How much frustration a ferromagnet on the line graph of the quartz net survives, J = (−1, J₂, −0.5)

Spins 1/2 sit on the infinite line graph of the quartz net (a site on each of its bonds, with two sites joined if those bonds meet). Its 3D cell has six sites (A1 to A6), and A6(1,0,1) is A6 shifted by (1,0,1) cells. Each cell's 18 bonds form three symmetry classes:
class 1, J₁ = −1: A1–A5, A1–A6(1,0,1), A2–A3, A2–A4, A3–A4(0,0,−1), A5–A6(1,0,0) (making chains)
class 2, J₂ > 0: A1–A4, A1–A4(1,1,0), A2–A5, A2–A5(−1,0,0), A3–A6, A3–A6(0,−1,0) (making chains)
class 3, J₃ = −0.5: A1–A2, A1–A3(1,1,1), A2–A6, A3–A5(−1,0,0), A4–A5, A4–A6(0,−1,1) (making chains)
H = Σ J Sᵢ·Sⱼ counts each bond once, with ħ = 1. Bound J₂*, the largest J₂ at which the fully polarized state is a ground state.

Bounds are rounded outwards (lower ones down, upper ones up), and a tiny safety margin can shift even round values. Gaps and percentages come from the printed bounds.

Let p₁, p₂, p₃ average the singlet projector Π = 1/4 − S·S by class. A cell's energy exceeds the polarized state's by 6p₁ − 6J₂p₂ + 3p₃. Three spins obey aΠ₁₂ + bΠ₂₃ ≥ Π₁₃/(1/a + 1/b) for a, b > 0, like conductances in series. The path A1–A5–A4 spans a class-2 bond. Sharing each ferromagnetic coupling among that path's symmetry copies gives 1 to its one class-1 bond and 1/2 to its one class-3 bond. So J₂* ≥ 1/(1 + 2) = 1/3.

To test magnons of long wavelength, tilt the spins by small angles proportional to u = 0, 0, 0, 0, 0, 0 on A1, A2, A3, A4, A5, A6, growing by 0, 1 and 0 per cell along the axes. A bond's Π is then proportional to (Δu)², and by class Σ(Δu)² is 0, 2 × 1² = 2 and 2 × 1² = 2. So J₂* ≤ (0.5 × 2)/2 = 1/2 = 0.5.

Each of these optimized states lies below the polarized one for J₂ over its entry, by interval arithmetic.
state | J₂* ≤
two magnons over 3000 nearby relative positions, with Bloch phases (0°, 0°, 0°) per cell | 0.482
three magnons over 9000 nearby relative positions, with Bloch phases (0°, 0°, 0°) per cell | 0.486
six unentangled spins, repeated by (1,0,0) (0,1,0) (0,0,1), with p₂ = 0.50 | 0.501
one 16-site and one 8-site cluster, repeated by (2,0,0) (0,2,0) (0,0,1), with p₂ = 0.60 | 0.444
one 12-site cluster joined by three 4-site gates, repeated by (1,1,−1) (1,0,0) (0,1,1), with p₂ = 0.62 | 0.428
A search for compact bound states of four magnons found none that beats one magnon.

Spread the coefficients of 6p₁ − 6J₂p₂ + 3p₃ over a cluster to make an operator W, perhaps with added terms whose weights cancel over equivalent places. If W ≥ 0, then summing its symmetry copies shows that no state lies below the polarized one, so J₂* ≥ J₂. Here are six of 50 clusters tried with tuned weights, each the best trade-off of bound and simplicity in its size range, except IV, picked as a weaker contrast:
I, a tetrahedron with one of its twelve neighbours: A1, A2, A4, A5, A3
II, a triangle with five of its ten neighbours: A1, A2, A4, A5, A3, A5(−1,0,0), A6, A6(1,0,1)
III, a class-3 bond with its eight neighbours: A1, A2, A4, A5, A3, A6(1,0,1), A5(−1,0,0), A4(1,1,0), A6, A3(1,1,1)
IV, a hexagon with four of its twelve neighbours: A1, A4, A3(0,0,1), A2(0,0,1), A5(0,0,1), A6(1,0,1), A2, A5, A1(0,0,1), A4(0,0,1)
V, A1 with its six neighbours and six further sites: A1, A5, A6(1,0,1), A4, A4(1,1,0), A2, A3(1,1,1), A5(0,0,1), A6(1,0,0), A2(1,0,0), A3(1,0,1), A3(1,0,0), A2(1,0,1)
VI, A1 with its six neighbours and seven further sites: A1, A5, A6(1,0,1), A2(1,0,0), A3(1,0,1), A4(1,0,0), A4, A4(1,1,0), A2, A3(1,1,1), A5(0,0,1), A6(1,0,0), A3(1,0,0), A2(1,0,1)
The table has the best J₂ at which a search by Newton's method certified each, to 0.001, with the number of free weights in brackets.
cluster | sites | equal weights | tuned weights | added pair terms | added four-site terms | gap relative to 0.428 | seconds
I | 5 | 0.313 | 0.338 (4) | none free | none free | 21% | 0.2
II | 8 | 0.345 | 0.374 (10) | 0.378 (16) | 0.384 (82) | 10% | 2
III | 10 | 0.366 | 0.382 (7) | 0.384 (10) | 0.387 (58) | 9.6% | 6
IV | 10 | 0.282 | 0.338 (2) | 0.341 (3) | none free | 20% | 1
V | 13 | 0.374 | 0.387 (9) | 0.390 (25) | not run | 8.9% | 16
VI | 14 | 0.358 | 0.389 (10) | 0.391 (29) | not run | 8.6% | 34

At J₂ = 0.38, number the sites of III from 1 to 10 and share out these weights evenly:
Π, class 1, total 6: 2.73 over 1–4, 2–3; 2.62 over 1–6, 2–5; 0.65 over 7–9, 8–10
Π, class 2, total −2.28: −1.1 over 1–3, 2–4; −0.76 over 1–8, 2–7; −0.42 over 5–9, 6–10
Π, class 3, total 3: 0.98 over 1–2; 1.01 over 1–10, 2–9; 0.48 over 3–4; 0.53 over 5–7, 6–8
Interval Cholesky factorization proves W ≥ 0.0055 outside the polarized multiplet, where it vanishes, so J₂* ≥ 0.38. The table's 0.382 comes from a separate certificate at that J₂, with the weights tuned to seven decimals.

The best lower bound is the table's entry for VI with added pair terms, whose certificate isn't printed. So 0.391 ≤ J₂* ≤ 0.428. Cluster VI closes 61% of the distance from 1/3 to 0.428. The softest single magnon found would put the threshold at 0.500, which the state of one 12-site cluster joined by three 4-site gates proves too high by at least 0.072.